Bazley's bounds for two fermions on a ring, with Rydberg-dressed repulsion

Two spin-polarized fermions on a ring have H = ½(p₁² + p₂²) + V, with V = 20/(1 + r⁶) along the chord r, for unit radius. E is the lowest level with total angular momentum 1.

Bounds are rounded outwards (lower ones down, upper ones up). Gaps come from the printed numbers.

Write the state as f(r) times the free state with momenta 0 and 1. On f, H = 1/2 + K + V, and means ⟨…⟩ have the weight r²/(4 − r²)^(1/2) on [0, 2]. Here Krᵏ = ¼k(k + 2) rᵏ − k(k + 1) rᵏ⁻², so Kr² = −6 + 2r². ⟨Krᵏ⟩ = 0 gives ⟨r²⟩ = 3, ⟨r⁴⟩ = 10, ⟨r⁶⟩ = 35, ⟨r⁸⟩ = 126 and ⟨r¹⁰⟩ = 462.

K has eigenfunctions f₀ = 1 and f₁ = 1 − (1/3)r², at 0 and 2, and ⟨f₁²⟩ = ⟨1 − (2/3)r² + (1/9)r⁴⟩ = 1 − 2 + 10/9 = 1/9. If P projects on the first n, Schwarz's inequality gives Bazley's V ≥ P(PV⁻¹P)⁻¹P. K plus this smaller operator is an n × n matrix with all other levels untouched, so its levels are lower bounds. V⁻¹ = (1 + r⁶)/20 needs
⟨f₀|1 + r⁶|f₀⟩ = ⟨1 + r⁶⟩ = 1 + 35 = 36
⟨f₀|1 + r⁶|f₁⟩ = ⟨1 − (1/3)r² + r⁶ − (1/3)r⁸⟩ = 1 − 1 + 35 − 42 = −7
⟨f₁|1 + r⁶|f₁⟩ = ⟨1 − (2/3)r² + (1/9)r⁴ + r⁶ − (2/3)r⁸ + (1/9)r¹⁰⟩ = 22/9.
Normalized, V⁻¹ ≈ [[1.800, −1.050], [−1.050, 1.100]], which is inverted before rounding.
n = 1 gives the level 20/36 ≈ 0.556 < 2, so E − 1/2 ≥ 0.555.
For n = 2, inverting and adding K gives [[1.254, 1.197], [1.197, 4.051]], with lowest eigenvalue 2.6525 − √(1.3985² + 1.197²) ≈ 0.812 < 6, so E − 1/2 ≥ 0.811.

Rayleigh–Ritz in the same functions gives upper bounds. Here are the bounds on E − 1/2, with gaps relative to V's shift of this level, about 0.822.
n | lower | upper | gap
1 | 0.555 | 1.995 | 175%
2 | 0.811 | 0.828 | 2.1%
4 | 0.8183 | 0.8221 | 0.46%
8 | 0.821513 | 0.821534 | 0.0026%
16 | 0.82153271482 | 0.82153271580 | 1.2×10⁻⁷%
Altogether 1.32153271482 ≤ E ≤ 1.32153271580.